A particle in a polyiamond of 39 triangles

·· ·· ·· ·· ·· ▲A ·· ·· ·· ··
·· ·· ·· ▼B ▲C ▼D ▲E ▼F ▲G ··
·· ·· ▼H ▲I ▼J ▲K ▼L ▲M ▼N ▲O
▲P ▼Q ▲R ▼S ▲T ▼U ▲V ▼W ▲X ▼Y
▼Z ▲a ▼b ▲c ▼d ▲e ▼f ▲g ▼h ▲i
·· ·· ·· ▼j ▲k ▼l ▲m ·· ·· ··

These equilateral triangles of side 1 are joined along their common edges. Bound the lowest eigenvalue λ₁ of the continuum −∇² with hard walls. Then enclose the next levels.

Bounds are rounded outwards (lower ones down, upper ones up), and the tabulated levels μ are rounded down. Gaps and ratios come from the printed bounds.

The area is 39√3/4, so Faber–Krahn gives λ₁ ≥ 1.075. Along the three lattice directions, chord lengths ℓ are at most (5, 5, 5) in W; (5, 5, 4) in L, M, S, T, U, V, d, e and f; (5, 4, 4) in I, J and K. Each chord costs at least π²/ℓ², |∇ψ|² is 2/3 of the three squared derivatives' sum, and no triangle, listed or not, has a smaller Σ1/ℓ² than the first, so λ₁ ≥ (2π²/3)(1/25 + 1/25 + 1/25) ≥ 0.7895.

Crouzeix–Raviart functions are linear on each triangle and match only at edge midpoints. Their lowest level μ obeys μu = 16u − 4s, where s sums u over the other edges of an edge's two triangles. By Collatz–Wielandt, the largest s/u for any positive u on the 48 inner edges bounds μ from below:

edge | u | s | s/u ≤
AD | 20 | 36 + 38 = 74 | 3.700
BC | 24 | 36 + 51 = 87 | 3.625
CD | 36 | 20 + 24 + 51 + 38 = 133 | 3.695
CJ | 51 | 24 + 36 + 57 + 72 = 189 | 3.706
DE | 38 | 20 + 36 + 29 + 56 = 141 | 3.711
EF | 29 | 38 + 56 + 14 = 108 | 3.725
EL | 56 | 38 + 29 + 75 + 65 = 207 | 3.697
FG | 14 | 29 + 23 = 52 | 3.715
GN | 23 | 14 + 47 + 23 = 84 | 3.653
HI | 31 | 57 + 58 = 115 | 3.710
IJ | 57 | 51 + 31 + 58 + 72 = 212 | 3.720
IS | 58 | 31 + 57 + 53 + 72 = 213 | 3.673
JK | 72 | 51 + 57 + 75 + 85 = 268 | 3.723
KL | 75 | 56 + 72 + 85 + 65 = 278 | 3.707
KU | 85 | 72 + 75 + 84 + 83 = 314 | 3.695
LM | 65 | 56 + 75 + 47 + 64 = 242 | 3.724
MN | 47 | 23 + 65 + 64 + 23 = 175 | 3.724
MW | 64 | 65 + 47 + 72 + 53 = 237 | 3.704
NO | 23 | 23 + 47 + 14 = 84 | 3.653
OY | 14 | 23 + 27 = 50 | 3.572
PQ | 9 | 5 + 28 = 33 | 3.667
PZ | 5 | 9 + 8 = 17 | 3.400
QR | 28 | 9 + 53 + 39 = 101 | 3.608
RS | 53 | 58 + 28 + 39 + 72 = 197 | 3.717
Rb | 39 | 28 + 53 + 24 + 40 = 145 | 3.718
ST | 72 | 58 + 53 + 84 + 73 = 268 | 3.723
TU | 84 | 85 + 72 + 73 + 83 = 313 | 3.727
Td | 73 | 72 + 84 + 55 + 61 = 272 | 3.727
UV | 83 | 85 + 84 + 72 + 68 = 309 | 3.723
VW | 72 | 64 + 83 + 68 + 53 = 268 | 3.723
Vf | 68 | 83 + 72 + 57 + 40 = 252 | 3.706
WX | 53 | 64 + 72 + 27 + 33 = 196 | 3.699
XY | 27 | 14 + 53 + 33 = 100 | 3.704
Xh | 33 | 53 + 27 + 24 + 16 = 120 | 3.637
Za | 8 | 5 + 24 = 29 | 3.625
ab | 24 | 39 + 8 + 40 = 87 | 3.625
bc | 40 | 39 + 24 + 55 + 30 = 148 | 3.700
cd | 55 | 73 + 40 + 30 + 61 = 204 | 3.710
cj | 30 | 40 + 55 + 14 = 109 | 3.634
de | 61 | 73 + 55 + 57 + 42 = 227 | 3.722
ef | 57 | 68 + 61 + 42 + 40 = 211 | 3.702
el | 42 | 61 + 57 + 20 + 17 = 155 | 3.691
fg | 40 | 68 + 57 + 24 = 149 | 3.725
gh | 24 | 33 + 40 + 16 = 89 | 3.709
hi | 16 | 33 + 24 = 57 | 3.563
jk | 14 | 30 + 20 = 50 | 3.572
kl | 20 | 42 + 14 + 17 = 73 | 3.650
lm | 17 | 42 + 20 = 62 | 3.648

So μ ≥ 16 − 4×313/84 = 23/21, from TU. Liu's bound 1/λ₁ ≤ 1/μ + (0.1893h)² allows for what such functions miss on triangles of side h. With h = 1 it gives λ₁ ≥ 1.053. From above, take a continuous piecewise linear ψ with these values on the lattice with h = 1/2, where dots lie on the wall:

                         ·
                       ·   ·
             ·   ·   ·   2   ·   ·   ·
               ·   3   6   7   6   4   ·
         ·   ·   ·   8  12  13  11   6   ·
           ·   4  10  15  18  16  12   6   ·
     ·   ·   ·  10  16  20  20  16  11   4   ·
   ·   1   4   9  15  19  20  18  13   6   ·
 ·   1   3   7  12  16  17  16  12   7   ·
   ·   1   3   7  11  13  11   8   6   2   ·
     ·   ·   ·   5   8   7   ·   ·   ·   ·   ·
               ·   3   4   2   ·
                 ·   ·   ·   ·   ·

With Σψ² = 6885 and Σψψ′ = 18813 over neighbouring pairs, λ₁ ≤ 32(20655 − 18813)/(20655 + 18813) ≤ 1.494. On finer meshes, the same two methods give:

h | edges | μ | lower | upper | gap/upper | time
1/2 | 213 | 1.294 | 1.279 | 1.483 | 14% | 20 ms
1/4 | 894 | 1.3438 | 1.339 | 1.416 | 5.4% | 20 ms
1/8 | 3660 | 1.3634 | 1.362 | 1.393 | 2.2% | 70 ms
1/16 | 14808 | 1.3714 | 1.371 | 1.384 | 0.94% | 1.3 s (also bounding λ₂ to λ₉)

The finest mesh also proves λ₂ ≥ ρ = 2.89. For a normalized trial state u of energy Λ < ρ and a field σ with div σ = −Λu, let η² = ∫|σ − ∇u|². Lehmann–Goerisch gives 1/λ₁ ≤ 1/Λ + ρη²/(Λ²(ρ − Λ)).

degree | triangles | η² | lower | upper Λ | gap/upper | time
2 | 156 | 0.0225 | 1.350 | 1.393 | 3.1% | 20 ms
4 | 156 | 0.0058 | 1.369 | 1.381 | 0.87% | 30 ms
2 | 304, graded | 0.0030 | 1.3740 | 1.3798 | 0.42% | 30 ms
4 | 452, graded | 2.7×10⁻⁵ | 1.377080 | 1.3771323 | 0.0038% | 80 ms

With λ₆ ≥ 7.07 and five trial states of degree 4, the matrix form of the same bound gives:

level | Liu, h = 1/16 | lower | upper | upper over λ₁'s
2 | 2.894 | 2.90227 | 2.90238 | 2.11
3 | 3.823 | 3.84246 | 3.84281 | 2.79
4 | 5.112 | 5.12420 | 5.12443 | 3.72
5 | 5.639 | 5.66075 | 5.66153 | 4.11